Which solvable potential comes closest to a power plus a logarithm in two dimensions?

In the continuum in two dimensions, H = −∇² + V(r) (ħ = 1, mass ½), with V(r) = r² − ln r. With n radial nodes, bound the levels (n = 0, m = 0), (n = 1, m = 0), (n = 1, |m| = 1) and (n = 2, m = 0) by pointwise comparison with solvable potentials. Errors, in brackets, are relative to the kinetic energy.

Bounds are rounded outwards (lower ones down, upper ones up). Errors and the gap come from the printed numbers.

Let U be V plus the centrifugal term. If U − W ≥ c everywhere, min–max puts each level above c plus W's level, and U − W ≤ c puts it below. Each c is proved in interval arithmetic, for rounded parameters. Only some of the forms tried are listed. On each side the last is the best, leaving aside any that barely improves on a simpler one. Errors are measured from the middle of the node count's interval.

For n = 0, m = 0, U = r² − ln r − 0.25/r², and a validated node count gives 2.2115 < E < 2.2116, with a kinetic energy near 0.789.
- The oscillator form, W = s(s − 1)/r² + b²r², has the level b(4n + 2s + 1). With s = 0.5 and b = 0.784: W = −0.25/r² + 0.614656r² and U − W ≥ 0.3697, tightest at r ≈ 1.1. Adding 0.784·2 ≈ 1.5680 gives E ≥ 1.937 (35%).
- From below, the search found no gain from moving s away from 0.5 in the oscillator form.
- Pseudoharmonic, with s = 1 and b = 1: W = r² and U − W ≤ −0.1534, tightest at r ≈ 0.71. Adding 1·3 ≈ 3.0000 gives E ≤ 2.847 (81%).
The gap is 115%. This is how far the two best curves lie from U:
r | 0.18 | 0.49 | 0.97 | 1.6 | 2.2
probability inside r | 2% | 15% | 50% | 87% | 98%
oscillator, below | 1.36 | 0.44 | 0.02 | 0.15 | 0.71
pseudoharmonic, above | 5.85 | 0.17 | 0.08 | 0.41 | 0.69

For n = 1, m = 0, U = r² − ln r − 0.25/r², and a validated node count gives 5.775 < E < 5.776, with a kinetic energy near 2.76.
- Oscillator, with s = 0.5 and b = 0.919: W = −0.25/r² + 0.844561r² and U − W ≥ −0.085, tightest at r ≈ 1.8. Adding 0.919·6 ≈ 5.514 gives E ≥ 5.42 (13%).
- Pseudoharmonic, with s = 1 and b = 1: W = r² and U − W ≤ −0.153, tightest at r ≈ 0.71. Adding 1·7 ≈ 7.000 gives E ≤ 6.85 (39%).

For n = 1, |m| = 1, U = r² − ln r + 0.75/r², and a validated node count gives 7.522 < E < 7.523, with a kinetic energy near 3.76.
- Oscillator, with s = 1.5 and b = 0.939: W = 0.75/r² + 0.881721r² and U − W ≥ −0.221, tightest at r ≈ 2.1. Adding 0.939·8 ≈ 7.512 gives E ≥ 7.29 (6.2%).
- Pseudoharmonic, with s = 1.78 and b = 1: W = 1.3884/r² + r² and U − W ≤ −0.622, tightest at r ≈ 1.1. Adding 1·8.56 ≈ 8.560 gives E ≤ 7.94 (11%).
- The trigonometric Rosen–Morse form, W = s(s − 1)α²/sin²(αr) − bα cot(αr), has the level −b²/(2n + 2s)² + α²(n + s)² inside a wall at π/α. With α = 0.76, s = 2.24 and b = 4.86: W = 1.60434176/sin²(0.76r) − 3.6936 cot(0.76r) and U − W ≤ 2.437, tightest at r ≈ 0.75 and 2.6. Adding 2.4624² − (4.86/6.48)² ≈ 5.501 gives E ≤ 7.94 (11%).

For n = 2, m = 0, U = r² − ln r − 0.25/r², and a validated node count gives 9.534 < E < 9.535, with a kinetic energy near 4.75.
- Oscillator, with s = 0.5 and b = 0.951: W = −0.25/r² + 0.904401r² and U − W ≥ −0.328, tightest at r ≈ 2.3. Adding 0.951·10 ≈ 9.510 gives E ≥ 9.18 (7.5%).
- Trigonometric Rosen–Morse, with α = 0.75, s = 1.66 and b = 4.57: W = 0.616275/sin²(0.75r) − 3.4275 cot(0.75r) and U − W ≤ 4.092, tightest at r ≈ 0.53 and 3.0. Adding 2.745² − (4.57/7.32)² ≈ 7.145 gives E ≤ 11.24 (36%).
- Pseudoharmonic, with s = 1 and b = 1: W = r² and U − W ≤ −0.153, tightest at r ≈ 0.71. Adding 1·11 ≈ 11.000 gives E ≤ 10.85 (28%).

By these comparisons, the step from (n = 1, |m| = 1) up to (n = 2, m = 0) is between 1.2 and 3.6, which proves their order.